Band minimum with Rashba spin–orbit coupling, in an oblique lattice with plane group p1

A spin-½ particle in the infinite plane has H = p² + 0.6 p₁σy − 0.6 p₂σx + V, where p₁ and p₂ are the components of −i∇ along ∇x and across it (on the side of ∇y), and

V = −0.3 C₁ − 0.2 C₂ + 0.1 C₃
C₁ = cos x
C₂ = sin y
C₃ = cos(x + y)

The coordinates are the phases bᵢ·r of the cell's reciprocal basis, so ∇² = ∂x² + 0.5∂x∂y + 2∂y², with energies in units of ħ²b₁²/2m. Reciprocal vectors G = (h, j) have integer entries, and |G|² = h² + 0.5hj + 2j². Bound its least energy E₁ over all Bloch vectors. Γ is the point k = 0.

Bounds are rounded outwards (lower ones down, upper ones up), and squared distances are rounded up. Percentages come from the printed numbers.

Term by term V ≥ −(0.3×1 + 0.2×1 + 0.1×1) = −0.6, and subdividing the cell proves V ≥ v = −0.536. First bound E₀, the least energy of p² + V, whose eigenfunction is positive and so fully symmetric.

function | t = p² | mean square
f₁ = 1 | 0 | 1
f₂ = cos x | 1 | 1/2
f₃ = cos y | 2 | 1/2
f₄ = sin y | 2 | 1/2
f₅ = sin(x − y) | 2.5 | 1/2
f₆ = cos(x + y) | 3.5 | 1/2
f₇ = sin(x + y) | 3.5 | 1/2
f₈ = cos 2x | 4 | 1/2
f₉ = cos(2x + y) | 7 | 1/2

C₁f₁ = f₂
C₂f₁ = f₄
C₃f₁ = f₆
Vf₁ = −0.3 f₂ − 0.2 f₄ + 0.1 f₆
C₁f₂ = (1/2) f₁ + (1/2) f₈
C₂f₂ = −(1/2) f₅ + (1/2) f₇
C₃f₂ = (1/2) f₃ + (1/2) f₉
Vf₂ = −0.15 f₁ + 0.05 f₃ + 0.1 f₅ − 0.1 f₇ − 0.15 f₈ + 0.05 f₉

Orthogonal to f₁ and f₂, p² + V ≥ t + v ≥ 1 − 0.536 = 0.464. So E = −0.059 is a lower bound if the Schur complement of p² + V − E on f₁ and f₂ is nonnegative. Each other function lowers that by at most the product of its couplings over t + v − E, which leaves [[a, b], [b, c]], with
a = 0.059 − 0.02/1.523 − 0.005/3.023 ≥ 0.0442
c = 0.5295 − 0.00125/1.523 − 0.005/2.023 − 0.005/3.023 − 0.01125/3.523 − 0.00125/6.523 ≥ 0.5211
b = −0.15
As a > 0 and ac ≥ b², E₀ ≥ −0.059. From above, f₁ + u f₂ has energy (−0.3 u + 0.5 u²)/(1 + 0.5 u²), and u = 0.29 gives E₀ ≤ −0.043. More functions give −0.0549 ≤ E₀ ≤ −0.0548.

Without V the least energy is min [p² − 0.6 |p|] = −0.09, so E₁ ≥ −0.626. Multiplying the minimizing spinor plane wave by that eigenfunction gives E₁ ≤ E₀ − 0.09 ≤ −0.144. Completing squares, H = (p₁ + 0.3σy)² + (p₂ − 0.3σx)² − 0.18 + V. A gauge field, even a matrix one, can't bring the kinetic energy below that of the spinor's modulus, so this diamagnetic inequality gives E₁ ≥ E₀ − 0.18 ≥ −0.235. Or give a share s of p² to the spin terms and the rest to V, and add the two parts' least energies. These rows include the best of s = 0.1, 0.2, …, 0.9:

s | spin part ≥ | lattice part ≥ | E₁ ≥
0.4 | −0.225 | −0.088 | −0.313
0.6 | −0.150 | −0.123 | −0.273
0.8 | −0.113 | −0.197 | −0.310

The equal energies at ±k (time reversal) leave 1/2 of the zone, a polygon with corners (4/31, −16/31), (−4/31, 16/31), (19/31, −14/31), (12/31, 14/31) and (12/31, −17/31). Keep 78 spinor waves, and use H ≥ p² − 0.6 |p| − 0.536 on the rest, with |p| ≥ |G| − max |k|, in a Schur complement at energy 0.7, to get a lower matrix. Cut the domain into cells, and let μ be the lower matrix's least eigenvalue at k, which is at most the lowest band there. For any point c, μ − |k − c|² is concave in k, so its least value at the corners bounds the whole cell. With rounded entries, eight triangles give E₁ ≥ −0.217:

corners | μ there | c | squared distance to c | least difference
(0, 0), (−4/31, 16/31), (12/31, 14/31) | −0.077, −0.004, 0.005 | (0.12, 0.22) | 0.125, 0.201, 0.210 | −0.205
(4/31, −16/31), (0, 0), (8/31, −1/31) | −0.004, −0.077, −0.147 | (0.21, −0.21) | 0.207, 0.111, 0.070 | −0.217
(4/31, −16/31), (19/31, −14/31), (6/31, −17/62) | −0.004, 0.005, −0.149 | (0.24, −0.3) | 0.118, 0.157, 0.003 | −0.152
(4/31, −16/31), (19/31, −14/31), (12/31, −17/31) | −0.004, 0.005, 0.005 | (0.36, −0.48) | 0.061, 0.070, 0.010 | −0.065
(6/31, −17/62), (19/31, −14/31), (8/31, −1/31) | −0.149, 0.005, −0.147 | (0.32, −0.18) | 0.040, 0.194, 0.043 | −0.190
(8/31, −1/31), (0, 0), (12/31, 14/31) | −0.147, −0.077, 0.005 | (0.27, 0.15) | 0.068, 0.139, 0.214 | −0.216
(8/31, −1/31), (1/2, 0), (12/31, 14/31) | −0.147, −0.114, 0.005 | (0.3, 0.14) | 0.065, 0.066, 0.216 | −0.212
(8/31, −1/31), (19/31, −14/31), (1/2, 0) | −0.147, 0.005, −0.114 | (0.38, −0.16) | 0.040, 0.191, 0.076 | −0.190

Ritz's value at about (0.199, −0.191), found by the bisection below, gives E₁ ≤ −0.158986. The slack is the distance to the best upper bound, as a share of E₀ − E₁ ≈ 0.104. Now bisect the worst cell repeatedly, each half keeping its parent's bound if that is better. Here the corner values and distances aren't rounded.

method | E₁ ≥ | slack | time
diamagnetic | −0.235 | 73% | –
sharing, s = 0.6 | −0.273 | 110% | –
three triangles | −0.534 | 361% | 19 ms
eight triangles | −0.214 | 53% | 72 ms
30 triangles | −0.1673 | 8.0% | 0.3 s
120 triangles | −0.159074 | 0.085% | 1.3 s
500 triangles | −0.158987 | 0.00096% | 5.0 s

So −0.158987 ≤ E₁ ≤ −0.158986. At Γ the band is at least −0.077, so the minimum isn't there. The spin terms gain between 1.15 and 1.16 times what they do without V. At other couplings:

spin–orbit terms times | E₀ − E₁ | without V | a near-best k
0.5 | [0.026, 0.027] | 0.023 | (0.03, −0.11)
1 | [0.104, 0.105] | 0.090 | (0.20, −0.19)
1.5 | [0.251, 0.252] | 0.203 | (0.55, −0.22)